14 spin-polarized electrons on Haldane's sphere at 2l = 28 with V₁ and V₃ repulsion

N = 14 spin-polarized electrons share the 29 orbitals of one Landau level on a sphere, a finite shell with l = 14. That is one flux quantum below the value 2l = 2 N + 1 of the anti-Pfaffian ν = 1/2 state. With n_m the number of pairs of angular momentum 2l − m (m odd), and Haldane's pseudopotentials V_m as coefficients,
H = n₁ + 0.5 n₃.
Bound the ground-state energy E.

Bounds are rounded outwards (lower ones down, upper ones up), and the certificate's constant down. Gaps come from the printed numbers, and the shares of the excess are rounded to sum to 100%.

The 14 numbers n_m ≥ 0 sum to 91. Spread evenly over the pair states they give 18.04, the mean energy of all 7.8×10⁷ states. The occupations 10000011111110000000011111100 of the L_z orbitals give E ≤ 14.02. An unrestricted determinant (0.3 s) gives E ≤ 13.87. Gaps to the best upper bound are given as shares of the 4.17 gained below that mean.

Minimizing ⟨H⟩ over mean n_m, under conditions that every state obeys, bounds E from below. The rank-k density multipole has the square G_k = 14 + 2 Σ R_k(m) n_m ≥ 0, where the 6j symbol in R_k(m) = 29(−1)^m{14 14 28−m; 14 14 k} makes it a polynomial in x = (28 − m)(29 − m)/420 − 1: R₁ = x, R₂ = (420 x² + x − 140)/279.
The G_k with k ≤ 2 leave the bound at the trivial 0.
With G₁, …, G₃ alone, the minimum 6.13 has n₁ ≈ 6.14, n₅ ≈ 45.21, n₁₅ ≈ 8.97 and n₁₇ ≈ 30.68, where R₃ ≈ 0.094, −0.401, 0.399, 0.227 and G₁ = G₂ = G₃ = 0. Dually, with rounded multipliers, every V_m ≥ 0.1924 + 0.5991 R₁ + 0.6254 R₂ + 0.4003 R₃, and Σ R_k n_m ≥ −7, so E ≥ 91·0.1924 − 7·1.6248 ≥ 6.13.
With G₁, …, G₄ alone, the minimum 7.35 has n₁ ≈ 7.35, n₅ ≈ 41.27, n₁₃ ≈ 5.51, n₁₅ ≈ 30.79 and n₂₇ ≈ 6.07, where R₄ ≈ −0.214, 0.031, −0.159, −0.378, 0.952 and G₁ = G₂ = G₃ = G₄ = 0. Dually, again with rounded multipliers, every V_m ≥ 0.2217 + 0.5809 R₁ + 0.6544 R₂ + 0.4455 R₃ + 0.1513 R₄, so E ≥ 91·0.2217 − 7·1.8321 ≥ 7.35.
With G₁, …, G₈ alone, the minimum 8.01 has n₁ ≈ 8.01, n₅ ≈ 37.07, n₉ ≈ 6.55, n₁₁ ≈ 9.73, n₁₇ ≈ 15.91, n₁₉ ≈ 13.24 and n₂₇ ≈ 0.486, where R₈ ≈ −0.334, −0.300, 0.238, −0.158, 0.329, 0.087, 0.829 and G₁ = G₂ = G₃ = G₄ = G₇ = G₈ = 0.
With G₁, …, G₁₀ alone, the minimum 8.75 has n₁ ≈ 7.34, n₃ ≈ 2.84, n₅ ≈ 33.24, n₉ ≈ 13.31, n₁₅ ≈ 15.33, n₁₇ ≈ 4.11, n₁₉ ≈ 9.34 and n₂₁ ≈ 5.49, where R₉ ≈ −0.230, −0.035, −0.111, −0.151, 0.200, −0.213, −0.276, 0.164 and G₁ = G₂ = G₃ = G₄ = G₇ = G₈ = G₉ = 0.
Each row gives the bound, and the multipole that its minimum violates most, both from unrounded n_m.
conditions | E ≥ | gap | worst multipole | time
G_k, k ≤ 2 | 0.00 | 333% | G₃ = −68 | <1 ms
G_k, k ≤ 3 | 6.13 | 186% | G₁₅ = −26 | 1 ms
G_k, k ≤ 4 | 7.35 | 156% | G₇ = −35 | 2 ms
G_k, k ≤ 5 | 7.35 | 156% | G₇ = −35 | 2 ms
G_k, k ≤ 6 | 7.35 | 156% | G₇ = −35 | 2 ms
G_k, k ≤ 8 | 8.01 | 141% | G₉ = −19 | 3 ms
G_k, k ≤ 10 | 8.75 | 123% | G₁₄ = −12 | 6 ms
G_k, k ≤ 12 | 8.75 | 123% | G₁₄ = −12 | 7 ms
G_k, k ≤ 16 | 9.33 | 109% | G₁₇ = −4.2 | 9 ms
G_k, k ≤ 20 | 9.33 | 109% | G₂₆ = −1.9 | 10 ms
G_k, k ≤ 28 | 9.36 | 108% | all ≥ 0 | 20 ms

A rounded certificate for the full linear program subtracts
0.3249 G₁ + 0.2968 G₂ + 0.168 G₃ + 0.0052 G₆ + 0.0695 G₇ + 0.0366 G₈ + 0.0241 G₉ + 0.0441 G₁₄ + 0.0562 G₁₅ + 0.0632 G₁₆ + 0.0187 G₂₆
from H, leaving the constant −15.5022 and pair energies ≥ 0.2732. So E ≥ 91·0.2732 − 15.5022 ≥ 9.35. The best trial state's excess of 4.52 over that sits, by unrounded values, in G₂ (16%), G₃ (15%), G₇ (13%), G₁₆ (9%), G₁₅ (8%) and G₈ (8%), with the other 31% in smaller terms. The unrounded certificate, which isn't printed, proves the stronger 9.36.

For cubic O, O†O + OO† has no three-body part, so it constrains the n_m too. Its positivity for O = a†a†a† (T1: 37 blocks up to 5×5, 70 ms) gives 11.36 (gap 60%). Adding O = a†a†a (T2: 41 blocks up to 14×14, 0.2 s) gives 11.86 (gap 48%). In all, 11.86 ≤ E ≤ 13.87, with the lower bound from the run with T2, whose own certificate isn't printed.

The mean n_m for m ≤ 19 at each optimum, and the structure factor from all the unrounded n_m (uncertified):
m | x | spread evenly | linear program | + T1, T2 | best trial
1 | 0.80 | 12.33 | 8.95 | 8.60 | 8.67
3 | 0.55 | 11.43 | 0.84 | 6.52 | 10.39
5 | 0.31 | 10.53 | 27.69 | 19.55 | 12.74
7 | 0.10 | 9.64 | 9.81 | 9.61 | 11.74
9 | −0.10 | 8.74 | 8.07 | 8.81 | 9.24
11 | −0.27 | 7.84 | 4.57 | 6.33 | 6.96
13 | −0.43 | 6.95 | 2.23 | 4.71 | 6.15
15 | −0.57 | 6.05 | 4.35 | 6.51 | 6.09
17 | −0.69 | 5.16 | 8.43 | 7.20 | 5.57
19 | −0.79 | 4.26 | 10.75 | 5.28 | 4.91
G_k/14 for k = 1, …, 12, linear program: 0, 0, 0, 0.59, 2.86, 0, 0, 0, 0, 1.67, 1.66, 1.36.
+ T1, T2: 0.01, 0.09, 0.20, 0.70, 1.66, 0.59, 0.32, 0.32, 0.50, 0.90, 1.31, 0.91.
Best trial: 0.07, 0.17, 0.29, 0.78, 1.07, 0.60, 0.61, 0.68, 0.68, 0.67, 0.65, 0.64.

Adding ⟨H⟩ ≤ 13.87 and extremizing each quantity proves that every ground state has 4.05 ≤ ⟨n₁⟩ ≤ 11.61, 4.21 ≤ ⟨n₃⟩ ≤ 19.63, 0.98 ≤ ⟨G₅⟩ ≤ 28.55 and G₁ ≤ 7.29. As L(L + 1) = 210 G₁, its angular momentum is L ≤ 38, out of a possible 105.